Spectral gap of a quantum graph with eight vertices and 15 wires

The wires are AB, BC, BG, BH, CD, CG, DG, EF, EH of length 1; AF, AG, BD, DE, DF, FH of length 3. The Hamiltonian is −d²/dx², with ψ continuous and outgoing slopes that add up to zero at each vertex, so λ₁ = 0. Bound the gap λ₂. How far does it fall when a wire is cut at its midpoint?

Bounds are rounded outwards (lower ones down, upper ones up). Percentages and ratios come from the printed bounds.

No single cut disconnects the graph, so rearrangement compares it with a ring of the same length 27: λ₂ ≥ 4π²/729 ≥ 0.0541.

From above, take ψ linear on each wire, with A = −4, B = −5, C = −7, D = −5, E = 9, F = 11, G = −8, H = 6.

wire | ℓ | ∫ψ′² | ∫ψ | ∫ψ²
AB | 1 | 1 | −9/2 | 61/3
AF | 3 | 75 | 21/2 | 93
AG | 3 | 16/3 | −18 | 112
BC | 1 | 4 | −6 | 109/3
BD | 3 | 0 | −15 | 75
BG | 1 | 9 | −13/2 | 43
BH | 1 | 121 | 1/2 | 31/3
CD | 1 | 4 | −6 | 109/3
CG | 1 | 1 | −15/2 | 169/3
DE | 3 | 196/3 | 6 | 61
DF | 3 | 256/3 | 9 | 91
DG | 1 | 9 | −13/2 | 43
EF | 1 | 4 | 10 | 301/3
EH | 1 | 9 | 15/2 | 57
FH | 3 | 25/3 | 51/2 | 223
all | 27 | 1204/3 | −1 | 1058

With its mean removed, λ₂ ≤ (1204/3)/(1058 − (−1)²/27) = 10836/28565 ≤ 0.3794.

On all such functions, ∫ψ′² − 0.36∫ψ² has the diagonal (0.8267, 3.493, 2.64, 1.68, 1.733, 0.8, 2.613, 1.733) and the off-diagonals −1.06 for ℓ = 1 and −0.5133 for ℓ = 3. Of its pivots 0.827, 2.13, 2.11, 0.738, 1.38, −2.83, 2.21, 0.441, one is negative, so these functions' gap exceeds 0.36. The rest of a general ψ vanishes at the vertices, adds its energy without a cross term, and costs at least π²/9. By Cauchy–Schwarz, 1/λ₂ ≤ 1/0.36 + 9/π², so λ₂ ≥ 0.2710. Dividing the wires into equal elements, the same two arguments give:

length | nodes | lower | upper | width/upper | time
1 | 20 | 0.320 | 0.332 | 3.6% | 2 ms
1/2 | 47 | 0.3224 | 0.3251 | 0.83% | 5 ms
1/4 | 101 | 0.32279 | 0.32346 | 0.21% | 10 ms
1/8 | 209 | 0.32288 | 0.32305 | 0.053% | 50 ms

On a wire of length ℓ, a solution of energy k² is fixed by its end values, which allows an exact count. The number of levels below k² is Σ⌊kℓ/π⌋ plus the number of negative Gaussian pivots of the vertex matrix with diagonal Σ cot kℓ and off-diagonals −1/sin kℓ.

Here every kℓ is below π, so only the pivots count.

k | pivots, A to H | count
0.56825 | 1.30, 3.47, 3.70, 0.880, 1.84, −13.6, 2.60, 0.00012 | 1
0.56826 | 1.30, 3.47, 3.70, 0.880, 1.84, −13.7, 2.60, −0.00070 | 2

The count alone gives 0.322908 ≤ λ₂ ≤ 0.322920, and its lower bound is 6.0 times the first one.

A cut only removes a constraint, so it cannot raise λ₂. The same count is repeated for each wire.

cut | trial ψ at its vertices | new λ₂ ≥ | new λ₂ ≤ | change of midpoint
DF | −5, 11 | 0.21202 | 0.21203 | −34%
AF | −4, 11 | 0.19777 | 0.19778 | −39%
DE | −5, 9 | 0.22840 | 0.22841 | −29%
BH | −5, 6 | 0.15758 | 0.15759 | −51%
FH | 11, 6 | 0.30050 | 0.30051 | −6.9%
AG | −4, −8 | 0.30263 | 0.30264 | −6.3%
BG | −5, −8 | 0.30854 | 0.30855 | −4.4%
DG | −5, −8 | 0.29700 | 0.29701 | −8.0%
EH | 9, 6 | 0.28991 | 0.28992 | −10%
BC | −5, −7 | 0.31436 | 0.31437 | −2.6%
CD | −7, −5 | 0.31156 | 0.31157 | −3.5%
EF | 9, 11 | 0.28386 | 0.28387 | −12%
AB | −4, −5 | 0.23765 | 0.23766 | −26%
CG | −7, −8 | 0.32143 | 0.32144 | −0.46%
BD | −5, −5 | 0.32286 | 0.32287 | −0.02%

Among these, the largest fall is 51%, for BH.